First hole band in a continuum model of twisted bilayer MoSe₂ at 4.5°, with a 20 meV bias

Take a moiré period of 4.2 nm and a mass of 0.6 mₑ, rounded so that a wave p = (h, j), in reciprocal vectors 60° apart, costs 189|p|² = 189(h² + hj + j²) meV. Summing over g = (1, 0), (−1, 1), (0, −1), and with illustrative couplings, one valley's holes see −42 Σ cos(g·r + 108°) + 10 in layer 1 and −42 Σ cos(g·r − 108°) − 10 in layer 2. Tunnelling out of layer 2 multiplies by −13 Σ exp(iq·r), over q = (−1/3, −1/3), (2/3, −1/3), (−1/3, 2/3). Bloch vector k has p = k + G + K in layer 1 and k + G − K in layer 2, with K = (1/3, 1/3). G is any reciprocal vector. With bands E₁(k) ≤ E₂(k) ≤ …, bound the first one's width W and the gap Δ = min E₂ − max E₁, and test whether the band is topological.

Bounds not marked as approximate are rounded outwards (lower ones down, upper ones up), scaled squared distances up and margins down. Percentages and bounds on W and Δ come from the printed numbers.

The potential is at least −133.3 and the tunnelling at most 39 in norm, so H ≥ 189|p|² − 172.3. Using that on the waves beyond a cutoff, in the Schur complement, gives a lower matrix to set against Ritz's. At Γ and ±K, combine each wave with its turns by 120°, which takes (1, 0) to (−1, 1), and by 240°, weighted by 1, ωᵐ and ω²ᵐ, with ω = exp(2πi/3). H conserves this rotation index m, and the waves with |p|² ≤ 1/3 give these small matrices:

k | m | layer: diagonal entry | size of coupling | lowest level ≤ | with more waves
Γ | 0 | 1: 63 + 10 − 42 cos 108° ≈ 85.98; 2: 63 − 10 − 42 cos 108° ≈ 65.98 | 26 | 48.2 | [45.6, 45.7]
Γ | 1 | 1: 63 + 10 − 42 cos 228° ≈ 101.103; 2: 63 − 10 − 42 cos 228° ≈ 81.103 | 13 | 74.8 | [63.7, 63.8]
Γ | 2 | 1: 63 + 10 − 42 cos 348° ≈ 31.92; 2: 63 − 10 − 42 cos 348° ≈ 11.92 | 13 | 5.6 | [−1.7, −1.6]
K | 0 | 1: 63 + 10 − 42 cos 108° ≈ 85.98; 2: −10 | 13√3 | −15.0 | [−29.5, −29.4]
K | 1 | 1: 63 + 10 − 42 cos 348° ≈ 31.92 | – | 32.0 | [20.4, 20.5]
K | 2 | 1: 63 + 10 − 42 cos 228° ≈ 101.103 | – | 101.2 | [88.5, 88.6]
−K | 0 | 1: 10; 2: 63 − 10 − 42 cos 108° ≈ 65.98 | 13√3 | 2.1 | [−11.2, −11.1]
−K | 1 | 2: 63 − 10 − 42 cos 348° ≈ 11.92 | – | 12.0 | [0.7, 0.8]
−K | 2 | 2: 63 − 10 − 42 cos 228° ≈ 81.103 | – | 81.2 | [70.3, 70.4]

In the whole zone |k| ≤ 1/√3, and one lower matrix serves for all levels below 25 if the omitted waves lie higher:

waves | omitted waves at least | upper − lower for E₁ and E₂ at the corners
24 | 189(√(13/3) − 1/√3)² − 172.3 ≈ 255 | up to about 1.7
42 | 189(√(19/3) − 1/√3)² − 172.3 ≈ 538 | up to about 0.039
72 | 189(√(31/3) − 1/√3)² − 172.3 ≈ 1142 | up to about 0.00012

The rotations and a mirror with complex conjugation leave 1/6 of the zone, a triangle with corners Γ = (0, 0), K′ = (2/3, −1/3) and K = (1/3, 1/3) (K′ is equivalent to −K). Cut it into cells, and let μ ≤ E₁ be the lower matrix's least eigenvalue. For any point c, μ − 189|k − c|² is concave in k, so its least value at the corners bounds the whole cell. With rounded entries, four triangles give E₁ ≥ −33.0:

corners | μ there | c | 189 × squared distance to c | least difference
Γ, (1/3, −1/6), (1/6, 1/6) | −1.7, −7.4, −17.8 | (0.19, 0.11) | 13.1, 10.9, 0.5 | −18.3
(1/6, 1/6), (1/3, −1/6), K | −17.8, −7.4, −29.5 | (0.33, 0.2) | 6.3, 25.2, 3.5 | −33.0
(1/3, −1/6), (1/2, 0), K | −7.4, −18.4, −29.5 | (0.33, 0.2) | 25.2, 6.6, 3.5 | −33.0
(1/3, −1/6), K′, (1/2, 0) | −7.4, −11.2, −18.4 | (0.54, −0.09) | 12.2, 8.4, 1.2 | −19.6

From above, freeze each cell's lowest state at its centre. Its energy is convex in k, so the corners prove E₁ ≤ 7.6:

corners | frozen state's energy there
Γ, (1/3, −1/6), (1/6, 1/6) | 7.0, −1.3, −10.1
(1/6, 1/6), (1/3, −1/6), K | −17.1, 7.6, −25.0
(1/3, −1/6), (1/2, 0), K | 7.1, −17.7, −24.5
(1/3, −1/6), K′, (1/2, 0) | −2.6, −3.8, −8.7

E₂ is bounded from below like E₁, after adding to the lower matrix a large multiple of the projector on the centre's lowest state, which has rank one. Conversely, E₁ ≤ −29.4141 at K, E₁ ≥ −1.6844 at Γ and E₂ ≤ −0.9149 at (7/12, −1/6), found by the bisection below, so Δ ≤ 0.7695 and W ≥ 27.7297. The slack is the distance to that, as a share of it. Now bisect the worst cell repeatedly, each half keeping its parent's bound if that is better. Here the corner values and distances aren't rounded.

triangles, at most | min E₁ ≥ | max E₁ ≤ | min E₂ ≥ | W ≤ | slack | time
4 | −32.8 | 7.6 | −6.6 | 40.4 | 46% | 0.2 s
16 | −29.43 | −0.82 | −1.79 | 28.61 | 3.2% | 0.6 s
64 | −29.4231 | −1.6843 | −0.9253 | 27.7388 | 0.033% | 1.9 s

So 27.7297 ≤ W ≤ 27.7388 and 0.7590 ≤ Δ ≤ 0.7695 meV. The band is isolated, with Δ/W ≥ 0.027, and has m = 2, 0 and 0 at Γ, K and −K. Up to sign, their sum is the Chern number modulo 3, so it isn't zero.

As the phase varies from its 108°, these are the lowest state's m and the least margin by which it lies below the next:

phase | Γ | K | −K
10° | 0, by 63 | 0, by 71 | 0, by 55
40° | 0, by 44 | 0, by 74 | 0, by 53
70° | 0, by 0.053 | 0, by 66 | 0, by 31
100° | 2, by 25 | 0, by 51 | 0, by 13
130° | 2, by 25 | 0, by 49 | 0, by 10
160° | 2, by 27 | 0, by 57 | 0, by 19

So bands 1 and 2 touch at Γ between 70 and 100°.